The ground-state spin of Mn₆Cu₃ as a triangular cupola

Sites 1…6 are Mn²⁺ (s = 5/2); sites 7, 8, 9 are Cu²⁺ (s = 1/2). H = Σ J Sᵢ·Sⱼ over 15 bonds (model values, cm⁻¹):
J = 20 on 1–7, 2–7, 3–8, 4–8, 5–9, 6–9, 7–8, 7–9, 8–9
J = 6 on 1–6, 2–3, 4–5
J = 3 on 1–2, 3–4, 5–6
Without diagonalizing, which total spin from 1/2 to 33/2 has the least energy E(S)? M is the total Sᶻ.

Bounds are rounded outwards (lower ones down, upper ones up). Differences and the percentage come from the printed bounds.

Lieb–Mattis fails on the loop 1–2–7–1, with its 3 antiferromagnetic bonds. A best collinear state turns 3, 4, 6, 7 down and frustrates 1–2, 3–4, 5–9, 8–9, for an energy −333.75 + 2×67.5 = −198.75 and |M| = 1/2.

S(A) sums the spins on the sites A, and a ⊗ b → c gives the sizes of two spins and of their sum. In a coupled state Sᵢ acts as gᵢS(A) (projection theorem), with g = 1 at first. Joining A to B adds the energy K times the product S(A)·S(B), where K = Σ J gᵢgⱼ over the bonds between them:
  Align S(6,7) to 3: g = 1/6 for s = 1/2 and 5/6 for s = 5/2.
  S₅ with S₉, 5/2 ⊗ 1/2 → 2: product (6 − 8.75 − 0.75)/2 = −1.75, K = 20, energy −35; g scales by (8.75 − 1.75)/6 = 7/6 and −1/6.
  S₄ with S(5,9), 5/2 ⊗ 2 → 1/2: product (0.75 − 8.75 − 6)/2 = −7, K = 6×(7/6) = 7, energy −49; g scales by (8.75 − 7)/0.75 = 7/3 and −4/3.
  S₁ with S(6,7), 5/2 ⊗ 3 → 1/2: product (0.75 − 8.75 − 12)/2 = −10, K = 6×(5/6) + 20×(1/6) = 25/3, energy −250/3; g scales by (8.75 − 10)/0.75 = −5/3 and 8/3.
  S(1,6,7) with S₃, 1/2 ⊗ 5/2 → 3: product (12 − 0.75 − 8.75)/2 = 1.25, K = 0, energy 0; g scales by (0.75 + 1.25)/12 = 1/6 and 5/6.
  S(1,3,6,7) with S₂, 3 ⊗ 5/2 → 1/2: product (0.75 − 12 − 8.75)/2 = −10, K = 3×(−5/18) + 6×(5/6) + 20×(2/27) = 305/54, energy −1525/27; g scales by (12 − 10)/0.75 = 8/3 and −5/3.
  S(1,2,3,6,7) with S(4,5,9), 1/2 ⊗ 1/2 → 1: product (2 − 0.75 − 0.75)/2 = 0.25, K = 3×(20/9)×(7/3) + 3×(−14/9)×(80/81) + 20×(2/9)×(80/81) + 20×(16/81)×(2/9) = 3940/243, energy 985/243; g scales by 1/2 and 1/2.
  S(1…7,9) with S₈, 1 ⊗ 1/2 → 1/2: product (0.75 − 2 − 0.75)/2 = −1, K = 20×(10/9) + 20×(7/6) + 20×(8/81) + 20×(1/9) = 4030/81, energy −4030/81.
So min E ≤ −35 − 49 − 250/3 − 1525/27 + 985/243 − 4030/81 < −269.51, with S = 1/2. A matrix-product state certifies E(1/2) ≤ −288.97. Any sector with a lower bound above that is out.

Split H − 25.5M into solvable pieces, whose minima add up to a lower bound. M′ is a piece's own M:
  3 S₁·S₆ − 9M′ is least at 5/2 ⊗ 5/2 → 2: 3×(−5.75) − 9×2 = −35.25; likewise S₂·S₃ and S₄·S₅
  5.5 S₇·S(1,2,8) is least at 1/2 ⊗ 11/2 → 5: 5.5×(−3.25) = −17.875; likewise S₇·S(1,2,9), S₈·S(3,4,7), S₈·S(3,4,9), S₉·S(5,6,7) and S₉·S(5,6,8)
  3 S₇·S(1,2,8,9) is least at 1/2 ⊗ 6 → 11/2: 3×(−3.5) = −10.5; likewise S₈·S(3,4,7,9) and S₉·S(5,6,7,8)
  1.5 S(1,2,7)² − 7.5M′ is least at spin 3/2: 1.5×3.75 − 7.5×(3/2) = −5.625; likewise S(3,4,8)² and S(5,6,9)²
  3 S(1,9)·S(6,7) − 9M′ is least at 3 ⊗ 3 → 2: 3×(−9) − 9×2 = −45; likewise S(2,8)·S(3,7) and S(4,9)·S(5,8)
Bonds in several pieces get their full J: 2×3 = 6 on 1–6; 2×5.5 + 3×3 = 20 on 1–7, 7–8 (and bonds equivalent by symmetry). The pieces' fields total 2×9 + 7.5 = 25.5 on every site. Subtract the squares' s(s+1) terms, 82.125. The sum is −3×35.25 − 6×17.875 − 3×10.5 − 3×5.625 − 3×45 − 82.125 = −478.5, so at M = S, E(S) ≥ −478.5 + 25.5S. That reaches −288.97 at S ≈ 7.43, and excludes S ≥ 15/2.

A moment bound minimizes ⟨H⟩ requiring only ⟨O†O⟩ ≥ 0 for spin polynomials O of a given degree (at degree 3, scalars and vectors on connected sites), and that S² acts as S(S+1) in the moments used. Optimality adds two facts about a sector's lowest state: ⟨[H, Sᵢ·Sⱼ×Sₖ]⟩ = 0, and ⟨[O, [H, O]]⟩ ≥ 0 for O = Σ c Sᵢ·Sⱼ. Certified bounds on E(S) (costs are for S = 1/2), with a dash where one wasn't run:
S | multiplets | degree 1 (8 moments, <0.1 s) ≥ | degree 2 (112, 0.1 s) ≥ | + optimality (112, 0.2 s) ≥ | + degree 3 (538, 0.7 s) ≥ | trial ≤
1/2 | 1642 | −406.00 | −297.84 | −295.85 | −291.50 | −288.97
3/2 | 3056 | −401.75 | −293.76 | −291.81 | −287.38 | −283.39
5/2 | 4074 | −394.67 | −286.44 | – | – | –
7/2 | 4608 | −384.73 | −276.08 | – | – | –
9/2 | 4650 | −371.91 | −262.65 | – | – | –
11/2 | 4272 | −356.18 | −246.16 | – | – | –
13/2 | 3611 | −337.49 | −226.70 | – | – | –
The spins not listed are already excluded.

Degree 1 removes none; degree 2 removes S = 5/2 to 13/2; optimality removes none; degree 3 removes S = 3/2. E(1/2) is enclosed to 2.53 cm⁻¹ (0.88% of 288.97). So the ground state has S = 1/2, as the collinear state suggests. The lowest level of another spin lies between −287.38 + 288.97 = 1.59 and −283.39 + 291.5 = 8.11 cm⁻¹ higher.

Uncertified, symmetrized ⟨Sᵢ·Sⱼ⟩ at S = 1/2 in the last relaxation (trial state in brackets), for one bond of each symmetry class: −0.07 (0.70) on 1–2, −8.27 (−8.25) on 1–6, −1.12 (−1.16) on 1–7, −0.14 (−0.13) on 7–8.